Gap at charge neutrality of a Dirac cone in a centred rectangular superlattice with plane group cm

In the infinite plane, H = σ·p + U + mσz with p = −i∇ and

U = 0.4 C₂
m = 0.2 − C₁
C₁ = cos x sin y
C₂ = sin 2y

The coordinates are the phases of the reciprocal basis vectors b₁ and b₂, the second anticlockwise of the first, and energies are in units of ħ|b₁| times the cone's velocity. Reciprocal vectors G = (h, j) have integer entries with h + j even, and |G|² = h² + 1.5j². Number the bands in order as …, −1, 1, …, continuing from the bare cones. Bound Δ = min E₁(k) − max E₋₁(k).

Bounds, including those on ‖W‖ and |k| below, are rounded outwards (lower ones down, upper ones up). Percentages and bounds on Δ come from the printed numbers.

Subdivision bounds the two entries of W = U + mσz: −1.02 ≤ 0.2 − C₁ + 0.4 C₂ ≤ 1.42 and −1.42 ≤ −0.2 + C₁ + 0.4 C₂ ≤ 1.02. So ‖W‖ ≤ 1.42.

H has no lowest level, so a truncated matrix A gives no bound by itself. In the window |E| < 0.99, and for |k| ≤ 1.021, an omitted wave keeps a margin d = |G| − 1.021 − 1.42 − 0.99. If every d is positive, the omitted block of H − E has an inverse between ±1/d, even while W is being switched on. So by the Schur complement, with N states kept, bands −1 and 1 lie between levels N/2 and N/2 + 1 of A − R and the same levels of A + R, where R = Σ W|p⟩⟨p|W/d over the omitted states. A bound counts only if it falls inside the window. Where a coarse search puts the edges:

states | least d | E₋₁ at (0, 0), in A | certified | E₁ at (0, 0), in A | certified
18 | (√10 − 1.021) − 2.41 ≈ −0.27 | −0.1635 | no bound | 0.1635 | no bound
46 | (√22 − 1.021) − 2.41 ≈ 1.26 | −0.16387 | [−0.16422, −0.16352] | 0.16387 | [0.16352, 0.16422]
82 | (√36 − 1.021) − 2.41 ≈ 2.57 | −0.16384 | [−0.16385, −0.16383] | 0.16384 | [0.16383, 0.16385]

In A, E₋₁ is too low with 46 states and too high with 18 states, and E₁ is too low with 18 states and too high with 46 states. The lattice's symmetries, with the spin turned to match and time reversed for each reflection, leave 1/2 of the zone, a polygon with corners (1, 0), (−1, 0), (1, 1/6), (0, 5/6) and (−1, 1/6).

k | bare cones | E₋₁ | E₁
(0, 0) | 0, 0 | [−0.164, −0.163] | [0.163, 0.164]
(1/2, 1/2) | −0.79, 0.79 | [−0.590, −0.589] | [0.589, 0.590]
(1, 0) | −1.00, 1.00 | [−0.860, −0.859] | [0.859, 0.860]
(1, 1/6) | −1.02, 1.02 | [−0.805, −0.804] | [0.804, 0.805]

A is affine in k. On a triangle, the top Ritz value of A + R in the centre's states up to band −1 is convex, and so greatest at a corner. Six triangles give E₋₁ ≤ −0.061:

corners | top Ritz value there
(−1/2, 1/24), (−1, 0), (−1, 1/6) | −0.468, −0.852, −0.796
(0, 1/12), (−1/2, 1/24), (−1, 1/6) | −0.061, −0.473, −0.755
(0, 1/12), (0, 5/6), (−1, 1/6) | −0.113, −0.591, −0.540
(1, 0), (−1, 0), (0, 1/12) | −0.130, −0.078, −0.177
(1, 0), (0, 5/6), (0, 1/12) | −0.570, −0.528, −0.117
(1, 0), (1, 1/6), (0, 5/6) | −0.764, −0.748, −0.287

For E₁, add to A − R a large multiple of the projector on the centre's states up to band −1. By its rank, the least eigenvalue is still at most the level that bounds E₁. That is concave, and so least at a corner. Six triangles give E₁ ≥ 0.061:

corners | least eigenvalue there
(−1/2, 1/24), (−1, 0), (−1, 1/6) | 0.468, 0.852, 0.796
(0, 1/12), (−1/2, 1/24), (−1, 1/6) | 0.061, 0.473, 0.754
(0, 1/12), (0, 5/6), (−1, 1/6) | 0.113, 0.588, 0.536
(1, 0), (−1, 0), (0, 1/12) | 0.122, 0.072, 0.177
(1, 0), (0, 5/6), (0, 1/12) | 0.566, 0.525, 0.117
(1, 0), (1, 1/6), (0, 5/6) | 0.763, 0.747, 0.281

Conversely, E₋₁ ≥ −0.16381 at about (−0.008, 0), found by the bisection below, and E₁ ≤ 0.16381 there too, so Δ ≤ 0.32762. The slack is the distance to that, as a share of its size. Now bisect the worst cell repeatedly, each half keeping its parent's bound if that is better.

triangles | max E₋₁ ≤ | min E₁ ≥ | Δ ≥ | slack | time
6 + 6 | −0.061 | 0.061 | 0.122 | 63% | 0.1 s
24 + 24 | −0.117 | 0.117 | 0.234 | 29% | 0.6 s
100 + 100 | −0.16367 | 0.16367 | 0.32734 | 0.085% | 2.8 s

So 0.32734 ≤ Δ ≤ 0.32762. Discarding the cells whose bounds rule them out puts the maximum within 0.025 of (−0.008, 0) and the minimum within 0.025 of (−0.008, 0), up to symmetry.